Ground-state bootstrap of a Fermi–Pasta–Ulam–Tsingou chain with fixed ends

On the whole of ℝ⁴, with ħ = 1, H = 0.5p_x² + 0.5p_y² + 0.5p_z² + p_w² + V and
  V = −0.5[x² + (y − x)² + (z − y)² + (w − z)² + w²] + 0.25[x⁴ + (y − x)⁴ + (z − y)⁴ + (w − z)⁴ + w⁴].
Bound the ground energy E₀ on both sides.

Bounds, including derived ones, are rounded outwards (lower ones down, upper ones up). Widths, growth factors and percentages come from the printed numbers.

Expanded, V = 0.5x⁴ − x³y + 1.5x²y² − xy³ + 0.5y⁴ − y³z + 1.5y²z² − yz³ + 0.5z⁴ − z³w + 1.5z²w² − zw³ + 0.5w⁴ − x² + xy − y² + yz − z² + zw − w². The ground state is invariant under (x, y, z, w) → (−x, −y, −z, −w). The partial derivatives of V are
  V_x = 2x³ − 3x²y + 3xy² − y³ − 2x + y
  V_y = −x³ + 3x²y − 3xy² + 2y³ − 3y²z + 3yz² − z³ + x − 2y + z
  V_z = −y³ + 3y²z − 3yz² + 2z³ − 3z²w + 3zw² − w³ + y − 2z + w
  V_w = −z³ + 3z²w − 3zw² + 2w³ + z − 2w
Stationarity, ⟨[H, O]⟩ = 0, gives
  O = xp_x: ⟨p_x²⟩ = 2⟨x⁴⟩ − 3⟨x³y⟩ + 3⟨x²y²⟩ − ⟨xy³⟩ − 2⟨x²⟩ + ⟨xy⟩
  O = yp_y: ⟨p_y²⟩ = −⟨x³y⟩ + 3⟨x²y²⟩ − 3⟨xy³⟩ + 2⟨y⁴⟩ − 3⟨y³z⟩ + 3⟨y²z²⟩ − ⟨yz³⟩ + ⟨xy⟩ − 2⟨y²⟩ + ⟨yz⟩
  O = zp_z: ⟨p_z²⟩ = −⟨y³z⟩ + 3⟨y²z²⟩ − 3⟨yz³⟩ + 2⟨z⁴⟩ − 3⟨z³w⟩ + 3⟨z²w²⟩ − ⟨zw³⟩ + ⟨yz⟩ − 2⟨z²⟩ + ⟨zw⟩
  O = wp_w: ⟨p_w²⟩ = −0.5⟨z³w⟩ + 1.5⟨z²w²⟩ − 1.5⟨zw³⟩ + ⟨w⁴⟩ + 0.5⟨zw⟩ − ⟨w²⟩
  O = xp_y − yp_x: −⟨x⁴⟩ + ⟨x³y⟩ − ⟨xy³⟩ − 3⟨xy²z⟩ + 3⟨xyz²⟩ − ⟨xz³⟩ + ⟨y⁴⟩ + ⟨x²⟩ + ⟨xz⟩ − ⟨y²⟩ = 0
  O = xp_z − zp_x: −2⟨x³z⟩ + 3⟨x²yz⟩ − ⟨xy³⟩ − 3⟨xyz²⟩ + 2⟨xz³⟩ − 3⟨xz²w⟩ + 3⟨xzw²⟩ − ⟨xw³⟩ + ⟨y³z⟩ + ⟨xy⟩ + ⟨xw⟩ − ⟨yz⟩ = 0
So E₀ = ⟨ε⟩, with ε = 1.5x⁴ − 3x³y + 4.5x²y² − 3xy³ + 1.5y⁴ − 3y³z + 4.5y²z² − 3yz³ + 1.5z⁴ − 3z³w + 4.5z²w² − 3zw³ + 1.5w⁴ − 2x² + 2xy − 2y² + 2yz − 2z² + 2zw − 2w².

Every state has ⟨O†O⟩ ≥ 0, and the ground state also has ⟨O†[H, O]⟩ ≥ 0, as O cannot lower its energy. For O = ∂_x + W, with a polynomial W, these are ⟨P⟩ ≥ 0 and ⟨N⟩ ≥ 0, where
  P = xV_x + W² − W_x, N = ½V_xx − 2WV_x + 0.5W_x² + 0.5W_y² + 0.5W_z² + W_w², and likewise in the other variables, with their own ⟨p²⟩ from above as the first term of P.

From below:
  O = ∂_x + 0.6x − 0.2y: P₁ = 2x⁴ − 3x³y + 3x²y² − xy³ − 1.64x² + 0.76xy + 0.04y² − 0.6
  O = ∂_y − 0.2x + 0.6y − 0.3z: P₂ = −x³y + 3x²y² − 3xy³ + 2y⁴ − 3y³z + 3y²z² − yz³ + 0.04x² + 0.76xy + 0.12xz − 1.64y² + 0.64yz + 0.09z² − 0.6
  O = ∂_z − 0.3y + 0.6z − 0.2w: P₃ = −y³z + 3y²z² − 3yz³ + 2z⁴ − 3z³w + 3z²w² − zw³ + 0.09y² + 0.64yz + 0.12yw − 1.64z² + 0.76zw + 0.04w² − 0.6
  O = ∂_w − 0.2z + 0.5w: P₄ = −0.5z³w + 1.5z²w² − 1.5zw³ + w⁴ + 0.04z² + 0.3zw − 0.75w² − 0.5
  ε − 0.5P₁ − 0.5P₂ − 0.5P₃ − P₄ = 0.5x⁴ − x³y + 1.5x²y² − xy³ + 0.5y⁴ − y³z + 1.5y²z² − yz³ + 0.5z⁴ − z³w + 1.5z²w² − zw³ + 0.5w⁴ − 1.2x² + 1.24xy − 0.06xz − 1.245y² + 1.36yz − 0.06yw − 1.265z² + 1.32zw − 1.27w² + 1.4
This is −0.5 plus a sum of squares, whose exact Gram matrix has size 11.
Hence E₀ ≥ −0.5.

From above:
  O = ∂_x + 2.4x − 0.1y − 0.1z: N₅ = −9.6x⁴ + 14.8x³y + 0.4x³z − 15x²y² − 0.6x²yz + 5.4xy³ + 0.6xy²z − 0.2y⁴ − 0.2y³z + 12.6x² − 8.2xy − 0.4xz + 1.7y² + 0.2yz + 1.89
  O = ∂_y − 0.1x + 2.9y − 0.1w: N₆ = −0.2x⁴ + 6.4x³y − 0.2x³w − 18x²y² + 0.6x²yw + 17.8xy³ − 0.6xy²z − 0.6xy²w + 0.6xyz² − 0.2xz³ − 11.6y⁴ + 17.4y³z + 0.4y³w − 17.4y²z² − 0.6y²zw + 5.8yz³ + 0.6yz²w − 0.2z³w + 1.7x² − 9.2xy + 0.2xz + 0.2xw + 14.6y² − 8.8yz − 0.4yw + 1.5z² + 0.2zw + 3.22
  O = ∂_z − 0.1x + 3z − 0.1w: N₇ = −0.2xy³ + 0.6xy²z − 0.6xyz² + 0.4xz³ − 0.6xz²w + 0.6xzw² − 0.2xw³ + 6y³z − 0.2y³w − 18y²z² + 0.6y²zw + 18yz³ − 0.6yz²w − 12z⁴ + 18.4z³w − 18.6z²w² + 6.6zw³ − 0.2w⁴ + 0.2xy − 0.4xz + 0.2xw + 1.5y² − 9yz + 0.2yw + 15z² − 9.4zw + 1.7w² + 3.515
  O = ∂_w − 0.1y − 0.1z + 2w: N₈ = −0.2yz³ + 0.6yz²w − 0.6yzw² + 0.4yw³ − 0.2z⁴ + 4.6z³w − 12.6z²w² + 12.4zw³ − 8w⁴ + 0.2yz − 0.4yw + 1.7z² − 7.4zw + 11w² + 3.01
  −ε − 0.18N₅ − 0.15N₆ − 0.14N₇ − 0.23N₈ = 0.258x⁴ − 0.624x³y − 0.072x³z + 0.03x³w + 0.9x²y² + 0.108x²yz − 0.09x²yw − 0.614xy³ − 0.102xy²z + 0.09xy²w − 0.006xyz² − 0.026xz³ + 0.084xz²w − 0.084xzw² + 0.028xw³ + 0.276y⁴ − 0.414y³z − 0.032y³w + 0.63y²z² + 0.006y²zw − 0.344yz³ − 0.144yz²w + 0.138yzw² − 0.092yw³ + 0.226z⁴ − 0.604z³w + 1.002z²w² − 0.776zw³ + 0.368w⁴ − 0.523x² + 0.828xy + 0.098xz − 0.058xw − 0.706y² + 0.498yz + 0.124yw − 0.716z² + 0.988zw − 0.768w² − 2.0076
This is −3.1 plus a sum of squares, whose exact Gram matrix has size 11.
Hence E₀ ≤ 3.1.

Give weight 1 to x, y, z and w and weight 2 to each momentum. Both conditions, for all O up to a total weight, and stationarity, for products of two such O, form a semidefinite program in the moments. Its least and greatest ⟨H⟩ bound E₀, and its duals are checked exactly. The width between the bounds is relative to the zero-point energy, E₀ − min V ≈ 2.25.

constraints | free moments | lower | upper | width | seconds
⟨V⟩ with position moments only | 45 | −1.2501 | none | — | 0.04
weight 2, without ⟨O†[H, O]⟩ ≥ 0 | 39 | −0.44 | none | — | 0.06
weight 2 (19 operators) | 39 | −0.44 | 2.38 | 1.3 | 0.08
weight 3 (55 operators) | 143 | 1.145 | 1.51 | 0.16 | 2

Trial states give E₀ ≤ 1.49 (Hartree product) and E₀ ≤ 1.177 (20 oscillator states a variable).

With constraints left out at weight 3, each bound's distance from the opposite end of the best interval, [1.145, 1.177], grows by the factor in brackets:

restriction | lower | upper
⟨O†[H, O]⟩ ≥ 0 only to weight 2, stationarity kept | −0.44 (×51) | 2.38 (×3.4)
no O of weight 3 acts on x | 0.65 (×16) | 1.80 (×1.8)
no O of weight 3 acts on y | 0.62 (×17) | 1.95 (×2.2)
no O of weight 3 acts on z | 0.61 (×18) | 2.02 (×2.4)
no O of weight 3 acts on w | 0.52 (×21) | 1.97 (×2.3)

The same constraints bound other means. The further columns are uncertified.

mean of | certified at weight 3 | a loose optimum at weight 2, without ⟨O†[H, O]⟩ ≥ 0 | Hartree product state
x² | [0.50, 0.77] | 1.10 | 0.45
y² | [0.47, 0.88] | 1.31 | 0.34
z² | [0.46, 0.80] | 1.24 | 0.32
w² | [0.59, 0.82] | 1.21 | 0.54
xy | [0.13, 0.42] | 0.58 | 0 within 10⁻⁴
zw | [0.14, 0.38] | 0.56 | 0 within 10⁻⁴
yw | [−0.01, 0.29] | 0.35 | 0 within 10⁻⁴
x⁴ | [0.74, 1.24] | 1.22 | 0.51
p_x² | [0.54, 0.74] | 0.30 | 0.59

The covariance of x and y is in [0.13, 0.42], so they are correlated. The variance of w is at least 0.59, so the dipole sum rule makes its polarizability at least 2 × 0.59² ≥ 0.696. A Gaussian with variances 0.41, 0.34, 0.32 and 0.5 gives E₀ ≤ 1.560, above the best upper bound by 17% of the zero-point energy.